Completing the square for Li₄H¹²⁺ as a square pyramid

Nuclei 1–4 (charge 3) are at height z = 0, 0.56 from the z axis, at azimuths 0°, 90°, 180° and 270°; nucleus 5 (charge 1) is at (0,0,0.8). They are held fixed. An electron in ℝ³, at distances r₁, …, r₅ from them, has H = −½Δ − 3/r₁ − 3/r₂ − 3/r₃ − 3/r₄ − 1/r₅ in atomic units. We bound its ground energy E from below by an inequality that holds point by point.

Bounds are rounded outwards (lower ones down, upper ones up), and the proved floor on W also leaves a small margin. Gaps, and the percentages of them closed, come from the printed numbers.

For any real vector field F, ‖∇ψ + Fψ‖² ≥ 0 shows that E is at least the infimum of W = V + ½div F − ½|F|², V being H's potential. With unit vectors uᵢ pointing away from the nuclei, div uᵢ = 2/rᵢ. So F = 3u₁ + 3u₂ + 3u₃ + 3u₄ + u₅ cancels V exactly, but reaches |F| = 13 far away and proves only E ≥ −84.5.

The point group C₄v makes the sites within {1–4} equivalent. The distances are
site | to 1 | to 2 | to 3 | to 4 | to 5
1 | 0 | 0.792 | 1.12 | 0.792 | 0.977
5 | 0.977 | 0.977 | 0.977 | 0.977 | 0

Keep those cusps but let F = Σ fᵢuᵢ weaken with tᵢ = rᵢ/(rᵢ + 0.8). Then V + ½div F = Σ [(fᵢ − Zᵢ)/rᵢ + ½uᵢ·∇fᵢ], Zᵢ being the charges. Tuning the coefficients, and then searching among round ones nearby, gives
f₁ = 3 − 6t₁ − 9.5t₁² + 8t₁(t₂+t₄) − 3t₁t₃ + 1.5t₁t₅,
f₅ = 1 − 3t₅²,
and the others by symmetry. Far away every t is 1, so Σ fᵢ = 4×2 + (−2) = 6 and W = −18. At some nearer points, in floating point, with W from the two rounded columns before it:
point | all tᵢ | all fᵢ | V + ½div F | ½F² | W
centroid | 0.42 0.42 0.42 0.42 0.44 | 1.37 1.37 1.37 1.37 0.41 | −17.997 | 0.608 | −18.605
midway 1–2 | 0.33 0.33 0.53 0.53 0.53 | 1.98 1.98 0.72 0.72 0.17 | −16.566 | 0.936 | −17.502
midway 1–5 | 0.38 0.48 0.54 0.48 0.38 | 1.89 1.02 0.86 1.02 0.57 | −15.021 | 3.554 | −18.575
midway 1–3 | 0.41 0.41 0.41 0.41 0.50 | 1.43 1.43 1.43 1.43 0.25 | −18.219 | 0.031 | −18.250
0.8 beyond 1, seen from the centroid | 0.50 0.65 0.70 0.65 0.68 | 2.24 0.79 1.00 0.79 −0.37 | −6.135 | 9.475 | −15.610
At a nucleus W stays finite, but can depend on the direction of approach: −16.98 ± 0.50 at 1 and −14.78 ± 0.80 at 5. The lowest value that a search finds is −19.075, at the distances 0.24, 0.86, 1.2, 0.86, 0.82 from the nuclei. Points prove nothing between them, so interval arithmetic covers space, up to symmetry, with about 30000 boxes, and proves W ≥ −19.09 in all of them and beyond. Hence E ≥ −19.09.

W is concave in the coefficients, so tuning them is a convex problem. The proved floors below come from unrounded coefficients, tuned with a penalty on their size and a margin far away to spare boxes; the last column is the optimum without those, on sample points and uncertified. If ten million boxes give no proof, the penalty is raised, and the table counts only the last try. Gaps are measured from the top of −18.195 ≤ E ≤ −18.181, which 18 Sturmian shells give in 2.4 s.
terms in fᵢ | coefficients | E ≥ | gap/(−E) | boxes | time | optimum
tᵢ | 2 | −29.5 | 62% | 1000 | 0.7 s | −29.1
up to tᵢ² | 4 | −27.6 | 52% | 2000 | 0.3 s | −27.3
up to tᵢ⁴ | 8 | −20.7 | 14% | 20000 | 0.2 s | −20.6
up to tᵢ², tᵢtⱼ | 8 | −18.92 | 4.1% | 100000 | 0.8 s | −18.87
up to tᵢ³, tᵢtⱼ | 10 | −18.53 | 1.9% | 600000 | 2.2 s | −18.52
up to tᵢ⁴, tᵢtⱼ, tᵢ²tⱼ, tᵢtⱼ² | 20 | −18.285 | 0.57% | 4000000 | 11 s | −18.282

From the optimum −27.3, two more powers of tᵢ close 73% of the gap, and the products tᵢtⱼ instead close 92%. In the second row, 87% of the optimum's Lagrange multipliers sit within 0.04 of {1–4}, where W swings over −23.69 ± 3.63 with the direction. With the products that swing is ± 0.27. Leaving out one product and its symmetric partners lowers the optimum −18.87 to −19.46 for t₁t₂ (0.792 apart), −19.16 for t₁t₅ (0.977 apart) and −19.11 for t₁t₃ (1.12 apart).